48 particles with the Coulomb repulsion 1/r in a periodic 2D cell

48 identical classical particles lie in a periodic cell of area 48, which is a 1 : 3 rectangle. They and their images interact by v(r) = 1/r, in a uniform neutralizing background. Enclose e₀, the least value of the energy per particle e.

Bounds, including those on the frustration, are rounded outwards (lower ones down, upper ones up) after allowing for numerical error, which can move even a round value. Gaps come from the printed bounds.

The edges are 4, 12, and the wave exp(2πik·x) with indices (n₁ n₂) has k² = q/144, where q = 9n₁² + n₂². Take Ewald's split v = s + w with s = erfc(√π r)/r, and let a hat denote the Fourier transform. Then e = b + ½ Σ s(r) + ½ Σ m ŵ(k). The first sum is over a particle's partners and images, averaged over particles, and the second over k ≠ 0, with m = |Σ exp(2πik·x)|²/2304. The constant is b = [−ŝ(0) − w(0)]/2 = −2. Both sums are nonnegative, so e₀ ≥ −2.0001.

A Bravais lattice fits if its reciprocal basis has integer indices with determinant ±48. The best found are:
basis | q | first three r (partners) | ½ Σ s | ½ Σ m ŵ | e, at most
(4 4) (3 −9) | 160, 162 | 1.054 (2), 1.061 (2), 1.112 (2) | 0.0200024 | 0.0200024 | −1.959995
(4 0) (2 12) | 144, 180 | 1 (2), 1.118 (4), 1.803 (4) | 0.02127 | 0.02127 | −1.95746
(0 12) (4 5) | 144, 169 | 1 (2), 1.083 (2), 1.158 (2) | 0.021511 | 0.021511 | −1.95697
(4 −2) (2 11) | 148, 157 | 1.014 (2), 1.044 (2), 1.193 (2) | 0.021733 | 0.021733 | −1.95653
None of 304 numerical descents beats the first.

Following Delsarte and Yudin, move a function g(x) = Σ g_k cos(2πk·x)/48 from the first sum to the second. Both stay nonnegative if g lies below s summed over images and g_k ≥ −ŵ(k), and the bound rises by [g₀ − g(0)]/2. Linear programs find g, and Taylor bounds on boxes prove the inequality. Gaps are relative to the 0.0400 between b and the upper bound. Unused waves have g_k = 0, so their ½ Σ m ŵ is dropped, which is listed for the best trial on the same scale. The relaxed (dual) optimum can give an unused wave an impossible m ≤ −0.002, and the first with k² < 5.5 is named.
q up to | waves | lower bound | gap | dropped | violated | seconds
45 | 52 | −1.9968 | 92% | 50% | m(0 7) = −0.29 | 0.2
90 | 100 | −1.9853 | 63% | 50% | m(3 4) = −0.37 | 0.3
160 | 172 | −1.9794 | 49% | 30% | m(3 10) = −0.13 | 0.5
313 | 324 | −1.960473 | 1.2% | under 0.1% | m(0 18) = −0.025 | 0.6 (second of two passes)
481 | 512 | −1.960016 | 0.053% | under 0.1% | m(0 22) = −0.019 | 2.5 (second of two passes)
724 | 752 | −1.960007 | 0.030% | under 0.1% | m(0 27) = −0.016 | 8.1
So −1.960007 ≤ e₀ ≤ −1.959995. The smallest gaps also reflect the solver's tolerance, which tightens from row to row.

Some waves of the best certificate, with m averaged over those related by symmetry (uncertified; 0 means zero within the solvers' tolerance):
indices | number | q | k | ŵ | ŵ + g_k | m, relaxed | m, trial
(0 1) | 2 | 1 | 0.083 | 10.0 | 10.1 | 0 | 0
(0 2) | 2 | 4 | 0.167 | 4.06 | 4.10 | 0 | 0
(0 3) | 2 | 9 | 0.250 | 2.12 | 2.16 | 0 | 0
(2 10) | 4 | 136 | 0.972 | 0.0153 | 0.0023 | 0 | 0
(0 12) | 2 | 144 | 1.000 | 0.0122 | 0 | 0.0017 | 0
(4 0) | 2 | 144 | 1.000 | 0.0122 | 0 | 0.00072 | 0
(3 8) | 4 | 145 | 1.003 | 0.0119 | 0.00062 | 0 | 0
(4 1) | 4 | 145 | 1.003 | 0.0119 | 0 | 0.00055 | 0
(4 2) | 4 | 148 | 1.014 | 0.0109 | 1.9×10⁻⁶ | 0 | 0
(1 12) | 4 | 153 | 1.031 | 0.00948 | 0 | 0.010 | 0
(4 3) | 4 | 153 | 1.031 | 0.00948 | 0 | 0.014 | 0
(2 11) | 4 | 157 | 1.044 | 0.00849 | 0 | 0.010 | 0
(4 4) | 4 | 160 | 1.054 | 0.00781 | 0 | 0.46 | 0.50
(3 9) | 4 | 162 | 1.061 | 0.00740 | 0 | 0.48 | 0.50
(0 13) | 2 | 169 | 1.083 | 0.00611 | 0 | 0.032 | 0
(4 5) | 4 | 169 | 1.083 | 0.00611 | 0 | 0.014 | 0
(1 13) | 4 | 178 | 1.112 | 0.00479 | 0 | 0.46 | 0.50
(2 12) | 4 | 180 | 1.118 | 0.00454 | 0 | 0.0036 | 0
(4 6) | 4 | 180 | 1.118 | 0.00454 | 0 | 0.027 | 0
(3 10) | 4 | 181 | 1.121 | 0.00442 | 4.9×10⁻⁵ | 0 | 0

The infinite triangular crystal has e = −1.9605158. This cell provably frustrates it, by between 0.000508 and 0.000521 per particle.